Random pinning in a harmonic Laves graph: the zero-point energy

Atoms of mass 1 on the infinite Laves graph (the cubic (10,3)-a net) have one displacement x each. A site has 3 neighbours. A bond costs ½K(x_i − x_j)², with K = 1, and each site has a tether ½x². Independently, with probability 1/4, each tether is removed.
Bound the quantum ground-state energy per atom, e, with ħ = 1.

Bounds and ranges, including those in percent, are rounded outwards (lower ends down, upper ends up). Gaps and other percentages come from the printed bounds.

Let ξ = 1 or 0 be the factor on a tether's stiffness, so that ξ_k = ⟨ξᵏ⟩ = 3/4 for every k ≥ 1. With D the force-constant matrix in mass-weighted coordinates, e = ½ tr √D per atom. This is 0.973681 to 0.973682 if every ξ = 1, and 0.819094 to 0.819173 if every ξ = 0. It is jointly concave in the ξ's and, as a trace norm, jointly convex in their square roots. By Jensen's inequality, the uniform crystal with ξ = 3/4 gives e ≤ 0.9387, and that with ξ = 9/16 = ⟨√ξ⟩² gives e ≥ 0.9111. Raising one ξ lowers D^(−1/2), and with it the slope of e in any other, so e is also concave in the probability. Two pure domains thus give e ≥ 3/4 × 0.973681 + 1/4 × 0.819094 ≥ 0.9350.

At most μ₀ = 1 mode per atom can have ω > 0. The moments μ_k = tr Dᵏ per atom are sums over closed walks on the atoms. Staying has the weight (3 + ξ)/m, and stepping along a bond −K/m. Using one tether j times brings a factor ξ_j:
μ₁ = 3 + ξ₁ = 15/4
μ₂ = 12 + 6ξ₁ + ξ₂ = 69/4
μ₃ = 54 + 36ξ₁ + 9ξ₂ + ξ₃ = 177/2
μ₄ = 258 + 216ξ₁ + 66ξ₂ + 6ξ₁² + 12ξ₃ + ξ₄ = 3861/8

Now 2e sums ω over the modes, and μ_k sums ω²ᵏ. By Hölder's inequality, e ≤ ½√(μ₀μ₁) ≤ 0.9683 and e ≥ ½√(μ₁³/μ₂) ≥ 0.8742. Polynomials that are nonnegative for ω ≥ 0 and have no odd power beyond ω, summed over the modes, do better:
(ω − 1.5)²(ω − 2.5)²(ω² + 8ω + 19.75) = ω⁶ − 20.75ω⁴ + 238.1875ω² − 480ω + 277.734375 ≥ 0, so 960e ≤ 277.734375μ₀ + 238.1875μ₁ − 20.75μ₂ + μ₃, or e ≤ 0.9391.
ω(ω − 1.5)²(ω − 2.5)²(316ω³ + 2528ω² + 7201ω + 7680) = 316ω⁸ − 5597ω⁶ + 36387.25ω⁴ − 129135.9375ω² + 108000ω ≥ 0, so 216000e ≥ 129135.9375μ₁ − 36387.25μ₂ + 5597μ₃ − 316μ₄, or e ≥ 0.9231.

Such polynomials with n double roots need the moments up to μ_2n, and the best roots are Gauss nodes. The moments are exact, from an expansion in the fluctuations of ξ with the listed number of terms.
n | μ_2n/μ_(2n−1) | terms | e ≥ | e ≤ | gap/upper bound | seconds from n − 1 to n
2 | 5.45 | 17 | 0.9253 | 0.9385 | 1.4% | 0.001
3 | 5.81 | 53 | 0.93381 | 0.93641 | 0.28% | 0.002
4 | 6.00 | 158 | 0.93555 | 0.93614 | 0.063% | 0.002
5 | 6.12 | 451 | 0.935917 | 0.936092 | 0.019% | 0.003
6 | 6.20 | 1262 | 0.936036 | 0.936081 | 0.0048% | 0.006
8 | 6.31 | 9666 | 0.936073 | 0.936078 | 0.00053% | 0.03
In all, 0.936073 ≤ e ≤ 0.936078.

The random mixture lies 0.108% to 0.112% above two pure domains. At other probabilities, with n = 13:
probability | μ₁ | μ₂ | e ≥ | e ≤ | excess over domains
0.1 | 3.9 | 18.3 | 0.958702 | 0.958703 | 0.049% to 0.051%
0.5 | 3.5 | 15.5 | 0.897898 | 0.897899 | 0.164% to 0.169%
0.75 | 3.25 | 13.75 | 0.859015 | 0.859018 | 0.141% to 0.149%
0.9 | 3.1 | 12.7 | 0.835240 | 0.835258 | 0.07% to 0.09%